Cutting planes from counting electrons and coupling spins: 7 electrons in 7 orbitals of CoN⁺ at 2.45 Å

CoN⁺, with its nuclei 2.45 Å apart along z. We keep 7 electrons in 7 localized ROHF/def2-SVP orbitals of the quartet, and freeze the other 26. Filled in the mean field: 1 = s(N), 2 = σ(Co–N). Half filled: 3 = dx²−y²(Co), 4 = px(N), 5 = py(N). Empty: 6 = σ*(Co–N), 7 = dz²(Co).

H = Σ h_pq E_pq + ½ Σ (pq|rs)(E_pq E_rs − δ_qr E_ps), where E_pq = a_p†a_q + b_p†b_q, and a and b annihilate up and down electrons. Our bounds are for this finite model, defined by these rounded integrals, with h_pq = h_qp, (pq|rs) = (qp|rs) = (rs|pq) and all others zero. All energies are in millihartree.
h11 = −3998, h22 = −3094, h33 = −2457, h44 = −3598, h55 = −3598, h66 = −2583, h77 = −2383, h12 = −202, h16 = 25, h17 = 21, h26 = 708, h27 = −129, h67 = −177
(11|11) = 692, (11|22) = 454, (11|33) = 202, (11|44) = 664, (11|55) = 664, (11|66) = 382, (11|77) = 202, (22|22) = 440, (22|33) = 329, (22|44) = 452, (22|55) = 452, (22|66) = 360, (22|77) = 324, (33|33) = 979, (33|44) = 210, (33|55) = 210, (33|66) = 359, (33|77) = 798, (44|44) = 703, (44|55) = 633, (44|66) = 377, (44|77) = 210, (55|55) = 703, (55|66) = 377, (55|77) = 210, (66|66) = 336, (66|77) = 348, (77|77) = 778
(12|12) = 63, (14|14) = 133, (15|15) = 133, (16|16) = 54, (23|23) = 4, (24|24) = 23, (25|25) = 23, (26|26) = 124, (27|27) = 17, (36|36) = 7, (37|37) = 38, (45|45) = 35, (46|46) = 16, (56|56) = 16, (67|67) = 45
(11|12) = −16, (11|16) = 34, (11|17) = −4, (11|26) = −202, (11|27) = 8, (11|67) = 7, (22|12) = 43, (22|16) = −26, (22|17) = −2, (22|26) = −98, (22|27) = 21, (22|67) = 29, (33|12) = 14, (33|16) = −31, (33|17) = −6, (33|26) = 104, (33|27) = 81, (33|67) = 148, (44|12) = 16, (44|16) = 3, (44|17) = −4, (44|26) = −190, (44|27) = 7, (44|67) = 8, (55|12) = 16, (55|16) = 3, (55|17) = −4, (55|26) = −190, (55|27) = 7, (55|67) = 8, (66|12) = 19, (66|16) = −16, (66|17) = −2, (66|26) = −59, (66|27) = 22, (66|67) = 35, (77|12) = 16, (77|16) = −30, (77|17) = −6, (77|26) = 96, (77|27) = 80, (77|67) = 144
(12|16) = −56, (12|17) = 1, (12|26) = −8, (12|27) = 2, (12|67) = 2, (13|36) = −1, (13|37) = −1, (14|24) = 16, (14|46) = −8, (14|47) = −2, (15|25) = 16, (15|56) = −8, (15|57) = −2, (16|17) = −1, (16|26) = −5, (16|27) = −3, (16|67) = −4, (17|26) = 1, (17|27) = −2, (17|67) = −3, (23|36) = 5, (23|37) = 5, (24|46) = −17, (25|56) = −17, (26|27) = 8, (26|67) = 18, (27|67) = 27, (36|37) = 10

How far can a lower bound on the energy E of the lowest quartet be raised by linear inequalities that can be derived by hand, with no new matrix conditions? The variational 2-RDM (two-electron reduced density matrix) lower bound, or bootstrap, is a semidefinite program. Its unknowns are the one- and two-body moments (expectation values), and it minimizes ⟨H⟩ under conditions that the true state meets. The moments that it finds, the minimizer, need not be those of any state. They can be taken real, and averaged over spin rotations and the changes of orbitals' signs that leave H unchanged. For an open shell, averaging over rotations makes the program smaller but the bound weaker. We start with the sum rules ⟨N⟩ = 7, ⟨E_pq N⟩ = 7⟨E_pq⟩ and ⟨S²⟩ = 15/4, and with ⟨O†O⟩ ≥ 0 for every O that removes two electrons (the P condition), adds two (Q) or moves one (G). At each step we try several further conditions, and keep the cheapest that gains at least half as much as the best.

For orbital 1, say, n1 = E11, m1 = 2 − n1, q1 = n1 − 1, S1 is its spin, and z1, s1 and d1 project on zero, single and double occupation. A configuration lists the number of electrons in each orbital. The upper bound comes from a trial state, here the lowest quartet eigenvector, at −14843.203. Its main configurations, with their weights rounded down, are 2211100 70.7%, 2111110 9.6%, 2111101 7.6%, 2011120 7.6%, 2011111 2.4%, 1111120 0.62%. Numbers are computed in floating point unless they are called proved. Proved bounds are rounded outwards. Unproved energies and gains can be off by 1 in their last digit, as we round them so that they add up. Working uses the printed numbers, an expectation value given without working uses the unrounded moments, and a 0 may be a small number rounded.

Step 1. P, Q and G give −14883.365, which leaves a gap of 40.162. We show a few of the moments, rounded, in units of 10⁻³. We mostly pick ones that differ a lot from the trial state's, or that a test below depends on.
moment | meaning | trial state | minimizer
n7 | electrons in dz²(Co) | 109 | 614
q5 | excess electrons in py(N) | 0 | −14
m2q5 | holes in σ(Co–N) times excess electrons in py(N) | 0 | 44
q3n7 | excess electrons in dx²−y²(Co) times electrons in dz²(Co) | 0 | −241
q5n7 | excess electrons in py(N) times electrons in dz²(Co) | 0 | 38
S2·S7 | spin correlation of σ(Co–N) and dz²(Co) | −14 | −140
E62 | an electron from σ(Co–N) to σ*(Co–N) | −11 | −250
Against the trial state, the minimizer changes the terms of H that move no electrons by +26.83. Among the others, it saves most on moving an electron from σ(Co–N) to σ*(Co–N) (−51.06), then an electron from s(N) to σ(Co–N) (−17.93).

To find the numbered tests, we scan thousands of simple inequalities at the minimizer, and pick a few that it breaks, favouring short ones with a large estimated gain.

(1) An orbital that is empty or doubly occupied acts as a spin ½ (Anderson's pseudospin), which adding a pair flips. W = ¼[(n5 − 1)(n7 − 1) − (E57² + E75²)] is a product of the pseudospins of py(N) and dz²(Co). It is ¼ or −¾ if neither is singly occupied, and otherwise 0. So W ≤ ¼(1 − s5).
⟨¼(1 − s5) − W⟩ = ⟨¼ + ¼ q5 − ¼ s5 − ¼ q5n7 + ½ E75²⟩ = 250 + ¼(−14) − ¼(985) − ¼(38) + ½(0) = −9.25, which is impossible. The trial state gives 0.

(2) X = q3 + n7, the electrons in dx²−y²(Co) and dz²(Co) less 1, takes integer values, so X² ≥ X.
⟨X⟩ = ⟨q3 + n7⟩ = −155 + 614 = 459
⟨X²⟩ = ⟨1 + n7 − s3 + 2 d7 + 2 q3n7⟩ = 1000 + 614 − 845 + 2(1) + 2(−241) = 289
⟨½X(X − 1)⟩ = ½(289) − ½(459) = −85, which is impossible. The trial state gives 0.

(3) An odd number of electrons in s(N) and σ(Co–N) leaves a net spin. With Y = m1 + m2 − 2 q5 − 1 and T = S1 + S2, Y + 2Tz is odd, so its square is at least 1, and averaging over rotations gives 3Y² + 4T² ≥ 3.
⟨Y²⟩ = ⟨5 − m1 − m2 + 4 q5 + 2 z1 + 2 z2 − 4 s5 + 2 m1m2 − 4 m1q5 − 4 m2q5⟩ = 5000 − 57 − 596 + 4(−14) + 2(6) + 2(78) − 4(985) + 2(14) − 4(6) − 4(44) = 347
⟨T²⟩ = ⟨¾ s1 + ¾ s2 + 2 S1·S2⟩ = ¾(45) + ¾(440) + 2(−8) ≈ 348
⟨3Y² + 4T² − 3⟩ = 3(347) + 4(348) − 3000 = −567, which is impossible. The trial state gives 3.1.

A condition's cost is its number of Lagrange multipliers: one for an equation or inequality, and r(r + 1)/2 for each spin block with r rows, which makes 3724 for P, Q and G. Its gain is the rise in the bound when we add it and solve again.
condition | cost | gain
(1) alone | 1 | 0.213
(2) alone | 1 | 8.137
(3) alone | 1 | 0.421
(1), (2) and (3) | 3 | 8.226
(2) for every choice of orbitals | 21 | 8.454
(1) for every choice of orbitals | 42 | 0.620
(3) for every choice of orbitals | 105 | 2.026
We keep (2) alone, and the gap falls to 32.025.

Step 2.
moment | meaning | trial state | minimizer
n7 | electrons in dz²(Co) | 109 | 531
q3 | excess electrons in dx²−y²(Co) | 0 | −192
q5n6 | excess electrons in py(N) times electrons in σ*(Co–N) | 0 | 28
S4·S6 | spin correlation of px(N) and σ*(Co–N) | −19 | 35
E62 | an electron from σ(Co–N) to σ*(Co–N) | −11 | −177

(4) W = ¼[(n5 − 1)(n6 − 1) − (E56² + E65²)] is a product of the pseudospins of py(N) and σ*(Co–N). It is ¼ or −¾ if neither is singly occupied, and otherwise 0. So W ≤ ¼(1 − s5).
⟨¼(1 − s5) − W⟩ = ⟨¼ + ¼ q5 − ¼ s5 − ¼ q5n6 + ½ E65²⟩ = 250 + ¼(−11) − ¼(988) − ¼(28) + ½(−4) = −8.75, which is impossible. The trial state gives 0.

(5) Let F be the part of H on px(N), py(N) and σ*(Co–N), with the mean field of electrons outside (2 in orbital 1, 2 in orbital 2, 1 in orbital 3), which makes h44 = −1312, h55 = −1312, h66 = −921.5, h45 = 0, h46 = 0 and h56 = 0.
Diagonalizing it for each number of electrons and spin that can occur there, and rounding down to eighths, shows that F is at least: (0, 0) 0, (1, ½) −1312, (2, 0) −1956, (2, 1) −2026, (3, ½) −2177.5, (3, 3/2) −2225.5, (4, 0) −1987, (4, 1) −2057, (5, ½) −1295, (6, 0) 65.
With X = n4 + n5 + n6 − 2 and T = S4 + S5 + S6, it follows that F ≥ L = −2100.25 − 512 X + 248 X² + 37 T². This is a subsystem constraint.
As plain numbers, the minimizer has ⟨F⟩ = −2011.26, ⟨X⟩ = 0.2774, ⟨X²⟩ = 0.6244 and ⟨T²⟩ = 2.2177, so ⟨F − L⟩ = −2011.26 + 2100.25 + 512(0.2774) − 248(0.6244) − 37(2.2177) ≈ −5.89, which is impossible. The trial state gives 11.18. Mixing in 5.89/17.07 ≈ 35% of the trial state would repair it, so alone it can close at most that much of the gap.

(6) X = −q3 − q4 − q5, or 3 less the electrons in dx²−y²(Co), px(N) and py(N), takes integer values, so X² ≥ X.
⟨X⟩ = ⟨−q3 − q4 − q5⟩ = −(−192) − (−11) − (−11) = 214
⟨X²⟩ = ⟨3 − s3 − s4 − s5 + 2 q3q4 + 2 q3q5 + 2 q4q5⟩ = 3000 − 808 − 988 − 988 + 2(−29) + 2(−29) + 2(12) = 124
⟨½X(X − 1)⟩ = ½(124) − ½(214) = −45, which is impossible. The trial state gives 0.

condition | cost | gain
(4) alone | 1 | 0.067
(5) alone | 1 | 0.192
(6) alone | 1 | 0.223
(4), (5) and (6) | 3 | 0.398
(6) for every choice of orbitals | 35 | 0.354
(4) for every choice of orbitals | 42 | 0.329
(1) for every choice of orbitals | 42 | 0.329
(3) for every choice of orbitals | 105 | 0.606
We keep (4), (5) and (6), and the gap falls to 31.627.

Step 3.
moment | meaning | trial state | minimizer
n7 | electrons in dz²(Co) | 109 | 537
q4n6 | excess electrons in px(N) times electrons in σ*(Co–N) | 0 | 27
S2·S7 | spin correlation of σ(Co–N) and dz²(Co) | −14 | −208
E62 | an electron from σ(Co–N) to σ*(Co–N) | −11 | −169
E64² | a pair from px(N) to σ*(Co–N) | 0 | −18

(7) W = ¼[(n4 − 1)(n6 − 1) − (E46² + E64²)] is a product of the pseudospins of px(N) and σ*(Co–N). It is ¼ or −¾ if neither is singly occupied, and otherwise 0. So W ≤ ¼(1 − s4).
⟨¼(1 − s4) − W⟩ = ⟨¼ + ¼ q4 − ¼ s4 − ¼ q4n6 + ½ E64²⟩ = 250 + ¼(−2) − ¼(986) − ¼(27) + ½(−18) = −12.75, which is impossible. The trial state gives 0.

A triangle inequality says that the probabilities of an occupation pattern on three spin orbitals and of its opposite have a nonnegative sum.
condition | cost | gain
(7) alone | 1 | 0.072
(7) for every choice of orbitals | 42 | 0.072
(1) for every choice of orbitals | 42 | 0.072
(3) for every choice of orbitals | 105 | 0.363
all triangle inequalities | 728 | 0.245
We keep (3) for every choice of orbitals, and the gap falls to 31.264.

In one more step we solve with 4 conditions, but the one that we would keep narrows the gap by under 1%. We stop without it.

Erdahl's T1 condition is ⟨O†O + OO†⟩ ≥ 0 for any sum O of products of three annihilators. The three-body terms cancel. T2 is like T1, but for products of a creator followed by two annihilators. T2′ extends T2 by letting each of its two squares add its own single annihilators, on any of the same orbitals, to O.
These three additions cost 109, and close 22% of the gap. Leaving out each addition in turn would lose 6.691, 0.155 and 0.363. For comparison, P, Q and G would leave 30.487 with all of T1 at a cost of 6958, or 28.782 with all of T2′ at a cost of 74781. On top of all of T2′, our inequalities would still gain 9.157, so it doesn't imply them all.

For the member of the multiplet with Sz = S, which S₊ annihilates, instead of the average over rotations, P, Q and G alone would cost 10675 and leave an energy gap of 17.259.

For the conditions that we kept, the Lagrange multipliers write H as a constant plus terms with nonnegative expectation values (a sum-of-squares certificate, too long to print). Rounding them and the trial state, checking in exact arithmetic and rounding the result outwards proves −14874.468 ≤ E ≤ −14843.203.
Evaluating the certificate in the trial state shows where the remaining gap is, rounded so as to add up: 5.170 in P, 3.332 in Q, 22.542 in G, 0.001 in (2) and 0.219 in (3) for every choice of orbitals. The other condition has under 0.001.